Casimir bounds for Fe₅ as a sulfide-bridged cubane with a dangling site

All 5 sites are Fe³⁺ (s = 5/2). H = Σ J Sᵢ·Sⱼ over 7 bonds (model values, cm⁻¹):
J = 250 on 1–2, 1–3, 1–4, 2–3, 2–4, 3–4, 4–5
Bound E₀, the lowest of its 7776 energies, by splitting H into solvable pieces.

Bounds are rounded outwards (lower ones down, upper ones up). Gaps come from the printed bounds.

If H is a sum of pieces, E₀ is at least the sum of their lowest eigenvalues. S(A) sums the spins on the sites A, so S(A)² = Σ s(s+1) + 2Σ Sᵢ·Sⱼ. Two such spins of sizes a and b, coupled to c (written a ⊗ b → c), have S(A)·S(B) = [c(c+1) − a(a+1) − b(b+1)]/2. Images are under the 6 symmetries generated by (2 3) and (1 2).

Minimizing each bond, E₀ ≥ −7×250×(5/2)×(5/2 + 1) = −15312.5. That would need S₄·S(1,2,3,5) = −4×8.75 = −35, below its minimum −27.5.

A star is a site with some of its neighbours. A linear program shares the couplings among stars:
  250 S₄·S(1,2,3,5) ≥ −250×(5/2)×(10 + 1) = −6875
  125 S₁·S(2,3) ≥ −125×(5/2)×(5 + 1) = −1875; likewise S₂·S(1,3) and S₃·S(1,2)
Pairs in several pieces get their full J: 2×125 = 250 on 1–2 (and pairs equivalent by symmetry). So E₀ ≥ −6875 − 3×1875 = −12500. No weights do better: ⟨Sᵢ·Sⱼ⟩ = −7.5 on 1–2, 1–3, 2–3; −6.25 on 1–4, 2–4, 3–4; −8.75 on 4–5 obeys all such inequalities at this energy. But it makes S(1,2,3,4)² = 35 + 2×(−3×7.5 − 3×6.25) = −47.5, below its minimum 0.

Adding triangles and tetrahedra:
  125 S(1,2,3,4)² ≥ 0
  250 S₄·S₅ ≥ −250×(5/2)×(5/2 + 1) = −2187.5
Subtract the squares' s(s+1) terms, 500×8.75 = 4375. So E₀ ≥ −2187.5 − 4375 = −6562.5. Bicliques such as S(1,2)·S(3,4) gain nothing.

S(A)², S(B)² and S(A)·S(B) commute, so mixed pieces are solvable too, bonded or not:
  250 S₄·S(1,2,3,5) + 62.5 S(1,2,3,5)² is least at 5/2 ⊗ 5 → 5/2: 250×(−15) + 62.5×30 = −1875
  −125 S₅·S(1,2,3) + 62.5 S(1,2,3)² is least at 5/2 ⊗ 5/2 → 5: −125×6.25 + 62.5×8.75 = −234.375
Pairs in several pieces get their full J: 2×125 = 250 on 1–2; 125 − 125 = 0 on 1–5. Subtract the squares' s(s+1) terms, 437.5×8.75 = 3828.125. So E₀ ≥ −1875 − 234.375 − 3828.125 = −5937.5.

Any state's mean energy bounds E₀ from above. A collinear state with 2, 4 down frustrates 1–3, 2–4 and gives −5×1562.5 + 2×1562.5 = −4687.5. In a coupled state Sᵢ acts as gᵢS(A) (projection theorem), with g = 1 at first. Joining A to B adds the energy K times the product S(A)·S(B), where K = Σ J gᵢgⱼ over the bonds between them:
  Align S(2,5) to 5: g = 1/2.
  S₁ with S₃, 5/2 ⊗ 5/2 → 0: product (0 − 8.75 − 8.75)/2 = −8.75, K = 250, energy −2187.5.
  S(2,5) with S₄, 5 ⊗ 5/2 → 5/2: product (8.75 − 30 − 8.75)/2 = −15, K = 2×250×(1/2) = 250, energy −3750.
So E₀ ≤ −2187.5 − 3750 = −5937.5, with S = 5/2 carried by S(2,4,5).

method | certified E₀ | relative gap to −5937.5
7 bonds | ≥ −15312.5 | 158%
+ 23 stars | ≥ −12500.0 | 111%
+ 5 triangles and tetrahedra | ≥ −6562.5 | 11%
+ 3 bicliques | ≥ −6562.5 | 11%
2 pieces as above | ≥ −5937.5 | 0
SDP, ⟨O†O⟩ ≥ 0 for O linear in the spins (4 moments, <0.1 s) | ≥ −6562.6 | 11%
SDP, O quadratic (20 moments, <0.1 s) | ≥ −5968.8 | 0.53%
collinear | ≤ −4687.5 | 21%
coupled | ≤ −5937.5 | 0

The bounds meet: E₀ = −5937.5 cm⁻¹ exactly, and the coupled state minimizes every piece of the last split at once.